Two electrons around a nucleus of mass 1: for which nuclear charges is there provably no bound state?

Electrons 1 and 2 move around a nucleus of mass 1, particle 3, whose charge Z > 0 need not be whole. Masses are in units of the electron's. The distances of 1 and 2 from the nucleus are a and b, and from each other u. ∇ acts on the coordinates of all three, and the centre of mass is at rest. E is the bottom of the spectrum. In units of 1/Z bohr and Z² hartree, with λ = 1/Z,
  H = −∇²/2 + V, with V = −1/a − 1/b + λ/u.
With electron 2 in its lowest orbital and electron 1 far away, the energy is E₀ = −1/4, so E ≤ E₀. The task is to prove that E = E₀, so that nothing lies below this threshold, for as small a λ as possible, and without a basis set. A bisection with variational calculations finds E < E₀ up to λ = 1.08 (computed), so no proof can reach that.

The configurations are |a − b| ≤ u ≤ a + b. The cosines of the triangle's angles at 1, 2 and 3 are c₁ = (a² + u² − b²)/(2au), c₂ = (b² + u² − a²)/(2bu) and c = (a² + b² − u²)/(2ab). If E < E₀, the lowest state is unique and has no nodes, so it is a function of a, b and u that is symmetric in a and b. With Δ = ∇²,
  |∇a|² = 2, |∇b|² = 2, |∇u|² = 2, ∇a·∇b = c, ∇a·∇u = c₁, ∇b·∇u = c₂, Δa = 4/a, Δb = 4/b, Δu = 4/u.

The local energy of φ = exp(−S₀ − S) is
  W = Hφ/φ = V + Δ(S₀ + S)/2 − |∇(S₀ + S)|²/2.
For any state ψ of this form, integration by parts gives ⟨ψ|H − W|ψ⟩ = ∫|∇ψ − ψ∇φ/φ|²/2 ≥ 0, so E ≥ inf W (Barta's inequality), and φ need not be normalizable. Here S must be finite inside the region. It may have cusps, but no kink across a surface, which would add a delta function to W. There is nothing to spare far away, so as a → ∞, φ must decay in b exactly as the orbital does, as exp(−b/2). So fix S₀ = ab/(2(a + b)), which does that for either electron, and allow only terms in S that do not disturb it. Write
  u(W − E₀) = M + λ,
where M does not depend on λ. Then E = E₀ whenever λ ≥ −inf M. M is concave in the coefficients of S, so optimizing them is a convex problem with one constraint for each configuration, and only a few constraints are active. Adding a multiple of f to S changes M at the rate u(Δf/2 − ∇(S₀ + S)·∇f). It can raise the best bound by at most its coefficient times the sum of these rates, weighted by the active constraints' Lagrange multipliers. Limits are for ε → 0⁺. Where M diverges, the constraint is that its leading coefficient is not negative, and the rates are those of that coefficient. The rates use the printed coefficients. Multipliers and optimized values are only computed. The multipliers add up to 1, apart from those where M diverges, and negligible ones are left out. “Proved” means that M ≥ the bound, with its denominators cleared, was verified rigorously for all configurations by Bernstein subdivision. Proved bounds on M are rounded down, and the final limit on Z is rounded to the safe side.

With S = 0,
  M = −u/a − u/b + u/4 + u(2a⁴ + a³b + ab³ − abu² + 2b⁴)/(2ab(a + b)³) − u(2a⁴ + a³b + ab³ − abu² + 2b⁴)/(8(a + b)⁴).
Start with S = α ln(5 + a + b).
With α = 0.9, M ≥ −2.67 is proved, which covers λ ≥ 2.67.
At the optimum, the active constraint is:
  (1) a = 1/ε + 1.33, b = 1.33, u = 1/ε (particle 1 far away, in line on the same side of 3): M → α/266 − 2.67, multiplier 1

Each new term comes from a scan of simple ones, whose constants, like that in the starting S, are sized from a computed bound state of a related system. Every candidate in turn is added, with all the coefficients roughly optimized, and one is picked by how much it narrows the gap to λ = 1.08, with a penalty for a long Δf. The other candidates shown are sampled afterwards, favouring those that gain, but leaving out any that beat it or nearly tie. Pairs of the candidates shown are tried too, though some may be skipped. A pair is kept only if it looks clearly better than those tried that include the term picked and have no tiny coefficient. The search also tries dropping a term that it added earlier, or changing any constant in it. These tries are reported only when they are adopted.

Round 1. About 70 candidates are tried for a term βf, including these:
  f = u²/(2 + a + b)², Δf = 12/(2 + a + b)² − 8u²/(a(2 + a + b)³) − 8u²/(b(2 + a + b)³) − 8u(c₁ + c₂)/(2 + a + b)³ + 12u²(2 + c)/(2 + a + b)⁴.
  f = ab/((20 + a + b)(a + b)).
  f = ab/(20 + a + b)³, Δf = 4a/(b(20 + a + b)³) + 4b/(a(20 + a + b)³) + 2c/(20 + a + b)³ − 6a(4 + c)/(20 + a + b)⁴ − 6b(4 + c)/(20 + a + b)⁴ + 24ab(2 + c)/(20 + a + b)⁵.
  f = ln(20 + u), Δf = 4/(u(20 + u)) − 2/(20 + u)².
With all the coefficients optimized again:
  f | rate at (1) | best β | bound
  u²/(2 + a + b)² | 0.99 | 0.79 | −2.07
  ab/((20 + a + b)(a + b)) | 0.50 | 1.2 | −2.43
  ab/(20 + a + b)³ | 0 | no gain (meaning under about 1% of what is left to gain)
  ln(20 + u) | 0.5 | 1.8 | −2.05
Keep ln(20 + u), so that S = α ln(5 + a + b) + β ln(20 + u).
With β = 2 and α = 2, M ≥ −2.09 is proved, which covers λ ≥ 2.09.
At the optimum, the active constraints are:
  (1) a = 56.43, b = 1.73, u = 55.34 (50° apart as seen from 3): multiplier 0.73
  (2) a = 1/ε + 1.85, b = 1.85, u = 1/ε + 3.7 (particle 1 far away, in line on opposite sides of 3): M → 43α/74 − β/2 − 43/20, multiplier 0.27

Round 2. About 70 candidates are tried for a term γf, including these:
  f = a²b²/(2 + a + b)³, Δf = 12a²/(2 + a + b)³ + 12b²/(2 + a + b)³ + 8abc/(2 + a + b)³ − 12a²b(3 + c)/(2 + a + b)⁴ − 12ab²(3 + c)/(2 + a + b)⁴ + 24a²b²(2 + c)/(2 + a + b)⁵.
  f = u²/(2 + a + b)².
  f = a²b²/(20 + a + b)³, Δf = 12a²/(20 + a + b)³ + 12b²/(20 + a + b)³ + 8abc/(20 + a + b)³ − 12a²b(3 + c)/(20 + a + b)⁴ − 12ab²(3 + c)/(20 + a + b)⁴ + 24a²b²(2 + c)/(20 + a + b)⁵.
  f = 1/(30 + a + b + u), Δf = −4/(a(30 + a + b + u)²) − 4/(b(30 + a + b + u)²) − 4/(u(30 + a + b + u)²) + 4(3 + c + c₁ + c₂)/(30 + a + b + u)³.
With all the coefficients optimized again:
  f | rates at (1), (2) | weighted sum | best γ | bound
  a²b²/(2 + a + b)³ | 1.7, 2.3 | 1.9 | 0.37 | −1.74
  u²/(2 + a + b)² | 1.02, −2.16 | 0.16 | 0.53 | −2.00
  a²b²/(20 + a + b)³ | 0.82, 2.3 | 1.2 | 0.46 | −1.85
  1/(30 + a + b + u) | 0.000060, 0 | 0.000044 | no gain
Keep a²b²/(2 + a + b)³, so that S = α ln(5 + a + b) + β ln(20 + u) + γa²b²/(2 + a + b)³.
With γ = 0.4, β = 1.8 and α = 1.8, M ≥ −1.77 is proved, which covers λ ≥ 1.77.
At the optimum, the active constraints are:
  (1) a = 2.4, b = 2.4, u = 4.8 (in line on opposite sides of 3): multiplier 0.58
  (2) a = 36.06, b = 2.56, u = 34.73 (57° apart as seen from 3): multiplier 0.42

Round 3. About 70 candidates are tried for a term δf, including these:
  f = abu/(2 + a + b)³.
  f = (a² + b² − u²)/(2 + a + b)³, Δf = 12(4ab − 4a³ − 2a²b − 2ab² + 4au² − 4b³ + 4bu² − a⁴ − 2a²b² − b⁴ + u⁴)/(ab(2 + a + b)⁵).
  f = ab/(2 + a + b)², Δf = 4a/(b(2 + a + b)²) + 4b/(a(2 + a + b)²) + 2c/(2 + a + b)² − 4a(4 + c)/(2 + a + b)³ − 4b(4 + c)/(2 + a + b)³ + 12ab(2 + c)/(2 + a + b)⁴.
  f = ab(a² + b² − u²)/(2 + a + b)³.
  f = ab(a² + b² − u²)/(10 + a + b)³.
With all the coefficients optimized again:
  f | rates at (1), (2) | weighted sum | best δ | bound
  abu/(2 + a + b)³ | −0.17, −0.20 | −0.18 | −1.8 | −1.47
  (a² + b² − u²)/(2 + a + b)³ | 0.24, −0.023 | 0.13 | 1.7 | −1.59
  ab/(2 + a + b)² | −0.11, −0.23 | −0.16 | −1.8 | −1.53
  ab(a² + b² − u²)/(2 + a + b)³ | 1.2, −1.3 | 0.15 | no gain
  ab(a² + b² − u²)/(10 + a + b)³ | 0.076, −0.70 | −0.25 | no gain
Keep abu/(2 + a + b)³, so that S = α ln(5 + a + b) + β ln(20 + u) + γa²b²/(2 + a + b)³ + δabu/(2 + a + b)³.
With δ = −1.85, γ = 0.5, β = 2 and α = 1.9, M ≥ −1.49 is proved, which covers λ ≥ 1.49.
At the optimum, the active constraints are:
  (1) a = 13.56, b = 2.06, u = 12.89 (67° apart as seen from 3): multiplier 0.77
  (2) a = 2, b = 2, u = 4 (in line on opposite sides of 3): multiplier 0.23
  (3) a = 1/ε² + 1/ε, b = 1/ε, u = 1/ε² (both far away, in line on the same side of 3): εM → 1 − 2γ, multiplier 0.11
  (4) a = 1/ε + ε, b = ε, u = 1/ε (particle 2 at 3, particle 1 far away, in line on the same side of 3): εM → 2α + 2δ, multiplier 0.052

Round 4. About 70 candidates are tried for a term ηf, including these:
  f = (a − b)²/(5 + u)², Δf = 8(a − b)/(a(5 + u)²) − 8(a − b)/(b(5 + u)²) + 4(2 − c)/(5 + u)² − 8(a − b)²/(u(5 + u)³) + 8(a − b)(c₂ − c₁)/(5 + u)³ + 12(a − b)²/(5 + u)⁴.
  f = ln(2 + u), Δf = 4/(u(2 + u)) − 2/(2 + u)².
  f = ln(30 + a + b + u), Δf = 4/(a(30 + a + b + u)) + 4/(b(30 + a + b + u)) + 4/(u(30 + a + b + u)) − 2(3 + c + c₁ + c₂)/(30 + a + b + u)².
  f = ln(20 + a + b), Δf = 4/(a(20 + a + b)) + 4/(b(20 + a + b)) − 2(2 + c)/(20 + a + b)².
One more from the sample is left out, because its weighted sum of rates is unreliable.
With all the coefficients optimized again:
  f | rates at (1), (2), (3), (4) | weighted sum | best η | bound
  (a − b)²/(5 + u)² | −0.20, 0.30, 0, −4 | −0.29 | −0.46 | −1.40
  ln(2 + u) | −0.00062, −0.32, 0, 0 | −0.074 | −0.66 | −1.43
  ln(30 + a + b + u) | −0.078, 0.082, 0, 1 | 0.011 | 1.0 | −1.46
  ln(20 + a + b) | −0.15, 0.19, 0, 2 | 0.032 | 0.49 | −1.46
Keep (a − b)²/(5 + u)², so that S = α ln(5 + a + b) + β ln(20 + u) + γa²b²/(2 + a + b)³ + δabu/(2 + a + b)³ + η(a − b)²/(5 + u)².
With η = −0.5, δ = −2.9, γ = 0.5, β = 0.7 and α = 1.94, M ≥ −1.42 is proved, which covers λ ≥ 1.42.
At the optimum, the active constraints are:
  (1) a = 9.66, b = 2.37, u = 9.44 (78° apart as seen from 3): multiplier 0.86
  (2) a = 1.12, b = 1.12, u = 2.24 (in line on opposite sides of 3): multiplier 0.13
  (3) a = 1/ε + 0.8, b = 0.8, u = 1/ε + 1.6 (particle 1 far away, in line on opposite sides of 3): M → 2α − 0.5β + 4.4γ + 1.5δ − η − 3.2, multiplier 0.01
  (4) a = 40 + ε, b = ε, u = 40 (particle 2 at 3, in line on the same side of 3): εM → 16α/9 + 16000δ/9261 − 256η/81, multiplier 0.04

Round 5. The term ln(20 + u) now adds little, as the others alone can reach −1.41.
Drop it, so that S = α ln(5 + a + b) + γa²b²/(2 + a + b)³ + δabu/(2 + a + b)³ + η(a − b)²/(5 + u)².
With η = −0.6, δ = −3.1, γ = 0.5 and α = 1.97, M ≥ −1.43 is proved, which covers λ ≥ 1.43.
At the optimum, the active constraints are:
  (1) a = 9.77, b = 2.42, u = 9.28 (71° apart as seen from 3): multiplier 0.83
  (2) a = 1, b = 1, u = 2 (in line on opposite sides of 3): multiplier 0.15
  (3) a = 1/ε + 0.8, b = 0.8, u = 1/ε + 1.6 (particle 1 far away, in line on opposite sides of 3): M → 2α + 4.4γ + 1.5δ − η − 3.2, multiplier 0.02
  (4) a = 23 + ε, b = ε, u = 23 (particle 2 at 3, in line on the same side of 3): the coefficient of 1/ε in M, multiplier 0.03

Round 6. About 70 candidates are tried for a term βf, including these:
  f = ab/(10 + a + b)², Δf = 4a/(b(10 + a + b)²) + 4b/(a(10 + a + b)²) + 2c/(10 + a + b)² − 4a(4 + c)/(10 + a + b)³ − 4b(4 + c)/(10 + a + b)³ + 12ab(2 + c)/(10 + a + b)⁴.
  f = u²/(2 + a + b)².
  f = ab/(2 + a + b)².
  f = (a − b)²/((2 + a + b)(2 + u)).
With all the coefficients optimized again:
  f | rates at (1), (2), (3), (4) | weighted sum | best β | bound
  ab/(10 + a + b)² | −0.058, 0.020, 1.5, 0.97 | 0.014 | no gain
  u²/(2 + a + b)² | 0.60, −0.73, −5, −3.1 | 0.20 | 0.18 | −1.39
  ab/(2 + a + b)² | −0.14, 0.0039, 1.5, 1.7 | −0.035 | −1.7 | −1.38
  (a − b)²/((2 + a + b)(2 + u)) | 0.31, 0.75, −3.5, −4.9 | 0.15 | 0.31 | −1.39
Keep ab/(2 + a + b)², so that S = α ln(5 + a + b) + γa²b²/(2 + a + b)³ + δabu/(2 + a + b)³ + η(a − b)²/(5 + u)² + βab/(2 + a + b)².
With β = −2, η = −0.6, δ = −0.9, γ = 0.49 and α = 2.11, M ≥ −1.39 is proved, which covers λ ≥ 1.39.
The search went further, but those steps are left out, as each gained little or was not proved.

In all, S = 2.11 ln(5 + a + b) + 0.49a²b²/(2 + a + b)³ − 0.9abu/(2 + a + b)³ − 0.6(a − b)²/(5 + u)² − 2ab/(2 + a + b)²
proves that no such state lies below the threshold if Z ≤ 0.719.